The best shape of cluster for the attractive Hubbard model on the triangular lattice at n = 1

Spin-½ electrons move on an infinite two-dimensional lattice. The bond vectors, in the lattice basis, are (1,0), (0,1), (1,1). Each site has six bonds.

  H = −Σ_bonds t T_ij + Σ_sites U d_i,

with T_ij = Σ_σ (c†_iσ c_jσ + h.c.), n_i = n_i↑ + n_i↓ and d_i = n_i↑ n_i↓. Here t = 1 and U = −4. There is n = 1 electron per site, and e is the ground-state energy per site.

Which of these clusters of four sites gives the highest lower bound on e? Sites are named by position, so 10 is the site at (1,0).
  (a) 00 01 10 12
  (b) 01 10 11 22
  (c) 00 01 02 11
  (d) 00 01 10 11

Bounds are rounded outwards (lower ones down, upper ones up), and a tiny safety margin can shift even round values. Gaps come from the printed numbers.

Averaging a ground state over the lattice's symmetries keeps its energy and gives equivalent terms equal means. So if a cluster operator h has the same total coefficient, for each type of term, as one cell of H − μ Σ n_i, then e − μ = ⟨h⟩, which is at least the lowest level λ of h over all sectors of particle number and Sᶻ. Each bound has its own best μ, and a cluster's means refer to a mixture of the lowest states of h with the right density. A cell has three bonds, so with the sites numbered as listed, equal weights are:
cluster | bonds | shape | weight of a bond | of a site
(a) | 12 13 24 | path | 1 | 1/4
(b) | 13 23 34 | star | 1 | 1/4
(c) | 12 14 23 24 | triangle, one dangling site | 3/4 | 1/4
(d) | 12 13 14 24 34 | two triangles | 3/5 | 1/4

Upper bounds come from trial states. Uncorrelated sites, filled at random so as to minimize just the on-site terms, have energy −2. A BCS state (on-site pair amplitudes up to 0.31) gives e ≤ −3.0857. Separate strips holding 5/6 of the bonds, in matrix-product states of bond dimension 50, give e ≤ −2.9052. A gap is the distance from a lower bound to −3.0857, relative to the energy −2 + 3.0857 = 1.0857 gained over the uncorrelated sites.

Each bound is at its best μ. N lists the particle numbers in one optimal mixture, with uncertified probabilities.
cluster | equal weights | optimized weights | gap | N | seconds
(a) | −5.5754 | −5.3313 | 207% | 4 | 0.1
(b) | −4.8483 | −4.6056 | 140% | 2 (0.18), 3 (0.14), 4 (0.38), 5 (0.08), 6 (0.22) | <0.1
(c) | −4.9086 | −4.2991 | 112% | 3 (0.16), 4 (0.76), 6 (0.08) | 0.1
(d) | −4.3233 | −4.0082 | 85% | 4 | <0.1

Cluster (d) is best either way. Here a cluster with more bonds always gives the better optimized bound. Reweighting helps (c) most, by 0.6095.

The weights of (a), at μ = −1.45, round to
  h = −1.5 T_12 − 1.5(T_13 + T_24)/2 − 3.52(d_1 + d_2)/2 − 0.48(d_3 + d_4)/2 + 1.49(n_1 + n_2)/2 − 0.04(n_3 + n_4)/2.
With 0, 1, 2, … electrons the lowest levels are about 0.00, −1.22, −3.09, −3.42, −3.881, −3.70, −3.65, −2.05, −1.10. The proved minimum gives e ≥ −3.8814 − 1.45 = −5.3314. A separate certificate, not shown, has less rounded coefficients, and its own minimum over all particle numbers gives −5.3313.

The weights of (c), at μ = −0.11, round to
  h = −2.01(T_12 + T_24)/2 − 0.71 T_14 − 0.28 T_23 − (d_1 + d_4)/2 − 3.13 d_2 + 0.13 d_3 − 0.8(n_1 + n_4)/2 + 0.91 n_2.
The levels are about 0.00, −1.85, −4.14, −4.192, −4.189, −4.185, −4.185, −3.97, −3.78. The proved minimum gives e ≥ −4.1922 − 0.11 = −4.3022. A separate certificate with less rounded coefficients gives −4.2991.

For (d), at μ = −0.89, h is the sum over rows of the coefficient times the average of the operators.
operators | equal share | mean at equal shares (uncertified) | optimized coefficient, rounded
T_ij, total −3:
  T_12, T_13, T_24, T_34 | 4/5 | 0.96 | −2.31
  T_14 | 1/5 | 1.10 | −0.69
d_i, total −4:
  d_1, d_4 | 1/2 | 0.11 | −3.44
  d_2, d_3 | 1/2 | 0.57 | −0.56
n_i, total 0.89:
  n_1, n_4 | 1/2 | 0.56 | 0.7
  n_2, n_3 | 1/2 | 1.44 | 0.19
The levels are about 0.00, −1.30, −3.069, −3.02, −3.118, −3.03, −3.116, −2.59, −2.22. The proved minimum gives e ≥ −3.1183 − 0.89 = −4.0083. A separate certificate with less rounded coefficients gives −4.0082. Equal weights let ⟨n_2⟩ exceed ⟨n_1⟩ by 0.88, and the optimum brings both to about 1.00.

The gap 0.9225 of (d) splits among the terms of H by the difference of their uncertified means:
term | coefficient per site | mean in the bound | in the best trial state | part of the gap
T_ij | −3 | 0.85841 | 0.57100 | 0.8622
d_i | −4 | 0.35823 | 0.34318 | 0.0602
These approximate parts add up to 0.9224.

Two shapes can share H, each adding its own λ. Pairing (d) with (a), (b) or (c) gains nothing at this precision.

Result: −4.0082 ≤ e ≤ −3.0857, a gap of 85%. The lower bound comes from the separate certificate for cluster (d).

With U set to zero, the optimized bounds become (a) −4.2427, (b) −3.4642, (c) −3.0001 and (d) −2.6833, so the lead is unchanged.